Lattice gas on the triangular bilayer, with V₁, V₁′ and W

The infinite triangular bilayer consists of the integer points (x, y, z) with z = 0 or 1, with metric R² = x² + xy + y² + z². Each site has an occupation n = 0 or 1, and H = Σ V nᵢnⱼ + Σ W nᵢnⱼnₖ, counting each pair once, with couplings labelled by symmetry class. W acts on every image of the right triangle (0,0,0), (1,0,0), (0,0,1) (6 per site).

class | R² | example | pairs per site
1 | 1 | (0,0,0) to (1,0,0), Δz = 0 | 3
1′ | 1 | (0,0,0) to (0,0,1), Δz = ±1 | 1/2

Bound the least energy per site E₀ at each density θ from 0 to 1, for (V₁, V₁′, W) = (20, 5, −3), (12, 1, 3), (6, −1, 2), (20, −9, 1) and (6, −5, 1).

With spatial averages θ = ⟨n⟩, P = ⟨nᵢnⱼ⟩ and T = ⟨nᵢnⱼnₖ⟩, the energy per site is E = 3V₁P₁ + (1/2)V₁′P₁′ + 6WT. An inequality that holds in every state of a small cluster can be averaged over all the cluster's symmetry images. That makes it a linear constraint on these moments in any configuration, periodic or not. Below, a, b, c, … are the values on a cluster's sites, in order, and brackets give the classes of their pairs. Coexisting domains of two structures attain the chord between their points (θ, E). Kanamori's method proves a chord to be E₀ by writing E minus the chord as a sum of nonnegative terms.

For (20, 5, −3), E = 60P₁ + (5/2)P₁′ − 18T. A search of periodic cells suggests these structures, with moments (θ, P₁, P₁′, T):
I: the empty lattice; (0, 0, 0, 0); E = 0
II: particles only where x − y − z ≡ 0 mod 3 (6-site cell); (1/3, 0, 0, 0); E = 0
III: vacancies only where x − y ≡ 0 mod 3 (6-site cell); (2/3, 1/3, 2/3, 1/3); E = 47/3
IV: the full lattice; (1, 1, 1, 1); E = 89/2

On the right triangle a (0,0,0), b (1,0,0), c (0,0,1) [ab in class 1; abc in T], L₁ = ⟨ab(1−c)⟩ = P₁ − T ≥ 0.
Chord I–II is exact, as E = 18L₁ + 42P₁ + (5/2)P₁′ ≥ 0.
On the equilateral triangle a (0,0,0), b (1,0,0), c (0,1,0) [all pairs in class 1], the integer N = a+b+c has ⟨N⟩ = 3θ and ⟨N²⟩ = 3θ + 6P₁, so (N−1)(N−2) ≥ 0 gives L₂ = 1 − 3θ + 3P₁ ≥ 0.
On the tetrahedron a (0,0,0), b (1,0,0), c (0,1,0), d (0,0,1) [ab, ac, bc in class 1; ad in 1′; abd, acd in T], L₃ = ⟨abc(1−d) + ad(1−b)(1−c) + (1−a)(1−b)(1−c)⟩ = 1 − 3θ + 3P₁ + P₁′ − 2T ≥ 0.
Chord II–III is exact, as E − (47θ − 47/3) = 13L₁ + (79/6)L₂ + (5/2)L₃ ≥ 0.
On (0,0,0), (1,0,0) [in class 1], L₄ = ⟨(1−a)(1−b)⟩ = 1 − 2θ + P₁ ≥ 0.
Chord III–IV is exact, as E − ((173/2)θ − 42) = 13L₁ + (5/2)L₃ + (79/2)L₄ ≥ 0.

So at chemical potential μ the ground state has θ = 1/3 for 0 < μ < 47 and θ = 2/3 for 47 < μ < 173/2. A linear program at fixed θ also bounds E₀, starting from the range that the one-site moment leaves each term alone (Fréchet's inequalities). The table gives its bound at the θ of II and III as larger clusters are admitted, and the worst gap there, relative to the 61/9 by which III beats a random arrangement with the same θ, which has E = 202/9.

θ | 1/3 | 2/3 | gap
each term alone (Fréchet) | −6 | 53/6 | 101%
plus L on ≤ 3 sites | 0 | 89/6 | 12%
plus L on ≤ 4 sites | 0 | 47/3 | 0

For (12, 1, 3), E = 36P₁ + (1/2)P₁′ + 18T. The candidates are:
I: θ = 0, E = 0
II: θ = 1/3, E = 0
V: particles only where y + z ≡ 0 mod 2 (4-site cell); (1/2, 1/6, 0, 0); E = 6
VI: vacancies only where x − y + z ≡ 0 mod 3 (6-site cell); (2/3, 1/3, 1/3, 1/6); E = 91/6
VII: vacancies only at (0,0,0), with periods (1,1,0), (−1,2,0) (6-site cell); (5/6, 2/3, 2/3, 1/2); E = 100/3
IV: θ = 1, E = 109/2

Chord I–II is exact, as E = 36P₁ + (1/2)P₁′ + 18T ≥ 0.
Chord II–V is exact, as E − (36θ − 12) = 12L₂ + (1/2)P₁′ + 18T ≥ 0.
On the square a (0,0,0), b (1,0,0), c (0,0,1), d (1,0,1), add these lines, whose means follow the arrows:
  −(a + b + c + d) → −4θ
  abc + abd + acd + bcd → 4T
Over 2⁴ states the least sum is −2, so L₅ = 1 − 2θ + 2T ≥ 0.
Chord V–VI is exact, as E − (55θ − 43/2) = (23/2)L₂ + (1/2)L₃ + (19/2)L₅ ≥ 0.
On (0,0,0), (0,0,1) [in class 1′], L₆ = ⟨(1−a)(1−b)⟩ = 1 − 2θ + P₁′ ≥ 0.
On a (0,0,0), b (1,0,0), c (0,1,0), d (0,0,1), e (1,0,1), f (0,1,1), add:
  −2(a + b + c + d + e + f) → −12θ
  −2(ad + be + cf) → −6P₁′
  abd + abe + acd + acf + ade + adf + bce + bcf + bde + bef + cdf + cef → 12T
Over 2⁶ states the least sum is −8, so L₇ = 4 − 6θ − 3P₁′ + 6T ≥ 0.
Chord VI–VII is exact, as E − (109θ − 115/2) = 36L₄ + (19/2)L₆ + 3L₇ ≥ 0.
On (0,0,0), (1,0,0), (0,0,1) [ab in 1; ac in 1′; abc in T], L₈ = ⟨a(1−b)(1−c)⟩ = θ − P₁ − P₁′ + T ≥ 0.
Chord VII–IV is exact, as E − (127θ − 145/2) = 54L₄ + (37/2)L₆ + 18L₈ ≥ 0.
So θ = 1/3 for 0 < μ < 36, θ = 1/2 for 36 < μ < 55, θ = 2/3 for 55 < μ < 109 and θ = 5/6 for 109 < μ < 127.

For (6, −1, 2), E = 18P₁ − (1/2)P₁′ + 12T. The candidates are:
I: θ = 0, E = 0
VIII: particles only where x − y ≡ 0 mod 3 (6-site cell); (1/3, 0, 1/3, 0); E = −1/6
V: θ = 1/2, E = 3
VI: θ = 2/3, E = 47/6
VII: θ = 5/6, E = 53/3
IV: θ = 1, E = 59/2

Chord I–VIII is exact, as E + (1/2)θ = (1/2)L₈ + (37/2)P₁ + (23/2)T ≥ 0.
On the sites of L₇, add:
  −(a + b + c + d + e + f) → −6θ
  −(ad + be + cf) → −3P₁′
  abd + abe + acd + acf + ade + adf + bce + bcf + bde + bef + cdf + cef → 12T
Over 2⁶ states the least sum is −3, so L₉ = 1 − 2θ − P₁′ + 4T ≥ 0.
Chord VIII–V is exact, as E − (19θ − 13/2) = 6L₂ + (1/2)L₉ + 10T ≥ 0.
Chord V–VI is exact, as E − (29θ − 23/2) = 6L₂ + (5/2)L₆ + 3L₉ ≥ 0.
Chord VI–VII is exact, as E − (59θ − 63/2) = 18L₄ + (11/2)L₆ + 2L₇ ≥ 0.
Chord VII–IV is exact, as E − (71θ − 83/2) = 30L₄ + (23/2)L₆ + 12L₈ ≥ 0.
So θ = 1/3 for −1/2 < μ < 19, θ = 1/2 for 19 < μ < 29, θ = 2/3 for 29 < μ < 59 and θ = 5/6 for 59 < μ < 71.

For (20, −9, 1), E = 60P₁ − (9/2)P₁′ + 6T. The candidates are:
I: θ = 0, E = 0
VIII: θ = 1/3, E = −3/2
III: θ = 2/3, E = 19
VII: θ = 5/6, E = 40
IV: θ = 1, E = 123/2

Chord I–VIII is exact, as E + (9/2)θ = (9/2)L₈ + (129/2)P₁ + (3/2)T ≥ 0.
On the tetrahedron a (0,0,0), b (1,0,0), c (0,1,0), d (0,0,1) [bc in 1; ad in 1′; abd, acd in T], L₁₀ = ⟨abcd + a(1−b)(1−c)(1−d) + (1−a)(1−b)(1−c)⟩ = 1 − 2θ + P₁ − P₁′ + 2T ≥ 0.
Chord VIII–III is exact, as E − ((123/2)θ − 22) = (41/2)L₂ + 3L₈ + (3/2)L₁₀ ≥ 0.
Chord III–VII is exact, as E − (126θ − 65) = 63L₄ + (1/2)L₇ + 3L₈ ≥ 0.
Chord VII–IV is exact, as E − (129θ − 135/2) = 66L₄ + (3/2)L₆ + 6L₈ ≥ 0.
So θ = 1/3 for −9/2 < μ < 123/2, θ = 2/3 for 123/2 < μ < 126 and θ = 5/6 for 126 < μ < 129.

For (6, −5, 1), E = 18P₁ − (5/2)P₁′ + 6T. The candidates are:
I: θ = 0, E = 0
VIII: θ = 1/3, E = −5/6
VI: θ = 2/3, E = 37/6
VII: θ = 5/6, E = 40/3
IV: θ = 1, E = 43/2

Chord I–VIII is exact, as E + (5/2)θ = (5/2)L₈ + (41/2)P₁ + (7/2)T ≥ 0.
Chord VIII–VI is exact, as E − (21θ − 47/6) = (16/3)L₂ + (1/2)L₉ + 2L₁₀ ≥ 0.
Chord VI–VII is exact, as E − (43θ − 45/2) = 18L₄ + (1/2)L₆ + L₇ ≥ 0.
Chord VII–IV is exact, as E − (49θ − 55/2) = 24L₄ + (7/2)L₆ + 6L₈ ≥ 0.
So θ = 1/3 for −5/2 < μ < 21, θ = 2/3 for 21 < μ < 43 and θ = 5/6 for 43 < μ < 49.

The searches whose results were kept took 0.7 s.